An acceptor in a spherical valence band

The Luttinger parameters are γ₁ = 1 and γ₂ = γ₃ = 0.2. With spin-3/2 matrices J, in effective atomic units, H = 0.75p² − 0.2(p·J)² − 1/r. Enclose E, the second level with total angular momentum F = 3/2 and odd parity, in the 3D continuum.

Bounds are rounded outwards (lower ones down, upper ones up), and each ε up to which W ≥ 0 is proved is rounded down. Gaps and percentages come from the printed numbers.

The bands' inverse masses are 0.6 and 1.4. The kinetic energy is ½p·Gp for a 12×12 matrix G, whose symmetric choice has eigenvalues 0.2 (×4), 1.2 (×6) and 2 (×2). The momenta commute, so 0.4iε_abc J_c can be added to G_ab for free, which makes them 0.6 (×10) and 3 (×2).

The kinetic energy is at least 0.3p², and the sector's second Coulomb level has n = 3, so E ≥ −1/(2·0.6·3²) ≥ −0.09260.

To prove E ≥ ε, show that H − ε has at most one negative eigenvalue. For a share t of the kinetic energy, write H − ε = [t(p² + λ²)/2 − 1/r] + W. The bracket is diagonal in the Sturmians, which are Coulomb functions with the common exponent λ and ⟨1/r⟩ = 1. Its entries are tλn − 1, with n = radial nodes + ℓ + 1, so only the first few are negative. W is a sum of squares ‖Xψ‖². Projecting each Xψ on a few Sturmians can only lower it, and leaves a finite matrix (Bazley–Fox).

Take t = 0.59, λ = 0.55 and ε = −0.08924, so that W = ½p·(G − 0.59)p + 0.0000025. Drop the last term, which is positive. Let c₁ to c₈ be ψ's coefficients on (nℓ) = 2p, 3p, 4p, 4f, 5p, 5f, 6p, 6f. The bracket is nonnegative on all others, and on these it gives
  −0.351c₁² − 0.0265c₂² + 0.298c₃² + 0.298c₄² + 0.6225c₅² + 0.6225c₆² + 0.947c₇² + 0.947c₈².
Projected on n ≤ 5, the term in p·(G − t)p adds
  0.04865(c₁ + 0.4563c₂ − 0.1107c₃ + 3.745c₄ − 0.1956c₅ + 1.655c₆ − 0.1035c₇ + 0.7021c₈)²
  + 0.05646(c₂ + 0.4506c₃ − 0.2622c₄ − 0.4287c₅ + 3.627c₆ − 0.2269c₇ + 1.539c₈)²
  + 0.05289(c₃ − (8√21/63)c₄ + (2√2/69)c₅ − 0.03578c₆ − 0.5035c₇ + 3.416c₈)²
  + 0.09837(c₄ + 0.3332c₆ − 0.009585c₈)²
  + 0.005022(c₅ − (4√21/21)c₆ + (2√7/7)c₇ − (2√42/7)c₈)²
  + 0.1050(c₆ + (√2/3)c₈)²
  + 0.001375(c₇)²
  + 0.08113(c₈)².
The sum has the diagonal −0.302, 0.0401, 0.363, 1.10, 0.640, 1.62, 0.968, 1.84. Eliminating c₈ down to c₁ gives the pivots 1.84, 0.960, 1.52, 0.632, 1.05, 0.333, 0.0020, −0.348. With only one negative pivot, E ≥ −0.08924.

Now every square is projected on n ≤ N + 1. The upper bound is Rayleigh–Ritz's on n ≤ N, with its own λ, and both are checked in interval arithmetic.
N | functions | λ | t | lower | upper | gap/binding | seconds, given λ
3 | 2 | 0.55 | 0.59 | −0.08924 | −0.0816 | 0.086 | 0.05
4 | 4 | 0.55 | 0.587 | −0.08892 | −0.0834 | 0.062 | 0.06
6 | 8 | 0.55 | 0.585 | −0.08850 | −0.08798 | 0.0059 | 0.06
8 | 12 | 0.55 | 0.58 | −0.088420 | −0.088315 | 0.0012 | 0.06
11 | 18 | 1 | 0.17 | −0.088386 | −0.0883719 | 1.6e-4 | 0.07
15 | 26 | 1.2 | 0.12 | −0.0883758 | −0.08837392 | 2.1e-5 | 0.07
21 | 38 | 1.5 | 0.078 | −0.08837437 | −0.088374112 | 2.9e-6 | 0.08
29 | 54 | 1.5 | 0.078 | −0.088374151 | −0.088374126 | 2.8e-7 | 0.1
The binding energy obeys 0.088374126 ≤ −E ≤ 0.088374151, and relative gaps use its lower end. The earlier lower bounds fall short of the best upper one by 4.8% (heaviest mass) and 0.98% (the worked projection).

At N = 15 and λ = 1.2, a small t leaves more Sturmians with tλn < 1, and a large t makes W ≥ 0 fail sooner:
t | 1/(tλ) | W ≥ 0 is proved up to ε = | lower
0.01 | 83.3 | −0.00720 | none found
0.03 | 27.8 | −0.02160 | none found
0.07 | 11.9 | −0.05040 | −0.0883764
0.12 | 6.94 | −0.08640 | −0.0883758
0.23 | 3.62 | −0.16560 | −0.1657

The best Ritz function's moments (uncertified) are ⟨1/r⟩ ≈ 0.177, ⟨r⟩ ≈ 7.85 and ⟨p²⟩ ≈ 0.289. The weights of ℓ = 1 and 3 are 0.9774 and 0.0226.

Other levels, bounded the same way:
sector | level | lower | upper | level − E ≥ | ≤
F = 3/2, even | 1 | −0.585421 | −0.585404 | −0.497047 | −0.497029
F = 5/2, odd | 1 | −0.140356 | −0.140349 | −0.051982 | −0.051974
F = 5/2, even | 1 | −0.086148 | −0.086146 | 0.002226 | 0.002229
F = 3/2, odd | 1 | −0.196923 | −0.196917 | −0.108549 | −0.108542

Varying a factor on γ₂ and γ₃:
factor | binding at least | at most
0.3 | 0.061920 | 0.061926
0.6 | 0.070730 | 0.070731
0.9 | 0.083108 | 0.083109
1 | 0.088374 | 0.088375